The scattering parameter of the finite-range potential 3 − r² in two dimensions, |m| = 1, bounded by its Born series

In the continuum in two dimensions, H = −∇² + g v(r) (ħ = 1, mass ½), with v(r) = 3 − r² for r < 1 and v = 0 beyond. At zero energy and |m| = 1 the radial function R approaches r − a/r. How tightly do N Born terms confine a at g = 8 and g = −2.1, and what changes with |m| = 2?

Bounds are rounded outwards (lower ones down, upper ones up), as is the limit on the eigenvalues x, but coefficients in formulas go to the nearest. Percentages, except shares of μ, come from the printed numbers.

Expand R/r = Σ(−g)ⁿfₙ from the free solution f₀ = 1. Later orders are bounded and solve −fₙ₊₁″ − 3fₙ₊₁′/r = v fₙ with fₙ₊₁′(1) = −2fₙ₊₁(1). Then a = m₀g − m₁g² + m₂g³ − …, with mₙ = fₙ₊₁(1).

v f₀ = 3 − r²
f₁ = 5/8 − 3r²/8 + r⁴/24
m₀ = 7/24 ≈ 0.2916667
v f₁ = 15/8 − 7r²/4 + r⁴/2 − r⁶/24
f₂ = 37/128 − 15r²/64 + 7r⁴/96 − r⁶/96 + r⁸/1920
m₁ = 113/960 ≈ 0.1177083
v f₂ = 111/128 − 127r²/128 + 29r⁴/64 − 5r⁶/48 + 23r⁸/1920 − r¹⁰/1920
f₃ = 7177/57600 − 111r²/1024 + 127r⁴/3072 − 29r⁶/3072 + r⁸/768 − 23r¹⁰/230400 + r¹²/322560
m₂ = 3181/64512 ≈ 0.04930866
v f₃ = 7177/19200 − 103633r²/230400 + 119r⁴/512 − 107r⁶/1536 + 41r⁸/3072 − 41r¹⁰/25600 + 11r¹²/100800 − r¹⁴/322560
f₄ = 3818237/72253440 − 7177r²/153600 + 103633r⁴/5529600 − 119r⁶/24576 + 107r⁸/122880 − 41r¹⁰/368640 + 41r¹²/4300800 − 11r¹⁴/22579200 + r¹⁶/92897280
m₃ = 241391/11612160 ≈ 0.02078778
m₄ ≈ 0.008774455, m₅ ≈ 0.003704559, m₆ ≈ 0.001564134

These are moments of a positive measure μ on the eigenvalues x of the Birman–Schwinger kernel K = √v (−∇²)⁻¹ √v, and a = ∫ g dμ/(1 + gx). Here Tr K = 5/8 = 0.625 and Tr K² = 3/16 = 0.1875, which exceeds each x², so 0 < x < 1/2.3. For g > −2.3, Jensen's inequality for dμ shows that (7g/24)/(1 + 113g/280) is below a for repulsion and above it for attraction. For x dμ it gives a ≤ 7g/24 − (113g²/960)/(1 + 15905g/37968). For (1 − 2.3x)dμ, whose mean is (m₁ − 2.3m₂)/(m₀ − 2.3m₁) = 13865/67536, it gives a ≥ 0.0396683g/(1 + 13865g/67536) + 0.251998g/(1 + 10g/23). With m₀m₂ − m₁² = 2911/5529600, m₀m₃ − m₁m₂ = 144397/557383680 and m₁m₃ − m₂² ≈ 0.000015551, the two-point Gauss rule sharpens the first formula to (7g/24 + 0.0258215g²)/(1 + 0.492102g + 0.0295402g²). Decimals are shown rounded, while these formulas, the Born sums and the bounds use unrounded ones. The tables use such rules for N moments, fixing nodes at the ends of the range as needed (Radau, Lobatto), and gaps are relative to a as found by direct integration.

At g = 8 the series diverges, its radius being below m₀/m₁ ≈ 2.478:
N | Born sum | lower | upper | gap
1 | 2.333 | 0.521 | 2.34 | 311%
2 | −5.200 | 0.551 | 0.652 | 17%
3 | 20.05 | 0.570 | 0.603 | 5.6%
4 | −65.10 | 0.58381 | 0.595 | 1.9%
5 | 222.4 | 0.58402 | 0.58470 | 0.12%
6 | −748.7 | 0.5845443 | 0.58466 | 0.020%
7 | 2532 | 0.5845458 | 0.58455094 | 0.00088%
Direct integration (uncertified) gives 0.58455030, so the upper bound has 93% of the slack at N = 4. The hard sphere's a ≤ 1 beats the upper bound up to N = 1.

At g = −2.1 the sector has no bound state, since 2.1 < 2.3:
N | Born sum | lower | upper | gap
1 | −0.6125 | −7.05 | −0.61 | 125%
2 | −1.132 | −6.59 | −4.01 | 50%
3 | −1.588 | −6.24 | −4.92 | 26%
4 | −1.993 | −5.85 | −5.1480 | 14%
5 | −2.351 | −5.211 | −5.15399 | 1.1%
6 | −2.669 | −5.1581 | −5.1543762 | 0.072%
7 | −2.950 | −5.154442 | −5.15438203 | 0.0012%
Direct integration (uncertified) gives −5.15438222, so the four-term sum misses by 61% and the Gauss rule by 0.12%.

With |m| = 2, R approaches r² − a/r², R/r² = Σ(−g)ⁿfₙ, f₀ = 1 and −fₙ₊₁″ − 5fₙ₊₁′/r = v fₙ with fₙ₊₁′(1) = −4fₙ₊₁(1):
v f₀ = 3 − r²
f₁ = 5/16 − r²/4 + r⁴/32
m₀ = 3/32 = 0.09375
v f₁ = 15/16 − 17r²/16 + 11r⁴/32 − r⁶/32
f₂ = 197/3072 − 5r²/64 + 17r⁴/512 − 11r⁶/1920 + r⁸/3072
m₁ = 53/3840 ≈ 0.01380208
v f₂ = 197/1024 − 917r²/3072 + 91r⁴/512 − 129r⁶/2560 + 103r⁸/15360 − r¹⁰/3072
f₃ = 41963/3686400 − 197r²/12288 + 917r⁴/98304 − 91r⁶/30720 + 43r⁸/81920 − 103r¹⁰/2150400 + r¹²/589824
m₂ = 5037/2293760 ≈ 0.002195958
m₃ = 176581/495452160
Now Tr K = 5/16 = 0.3125 and Tr K² = 47/1536 ≈ 0.030599, so 0 < x < 1/5.7. For g > −5.7, 0.0293244g/(1 + 88433g/1037568) + 0.0644256g/(1 + 10g/57) ≤ a ≤ 3g/32 − (53g²/3840)/(1 + 15111g/94976). At g = 8 that is 0.3539 ≤ a ≤ 0.3614, around the integrated 0.35733, a gap of 2.1% instead of 5.6%. The Gauss rule (3g/32 + 0.00512691g²)/(1 + 41011g/203116 + 0.00630198g²) gives a ≥ 0.35715. Numerically, the largest x is 1/6.110 instead of 1/2.368, and its share of μ 86% instead of 95%.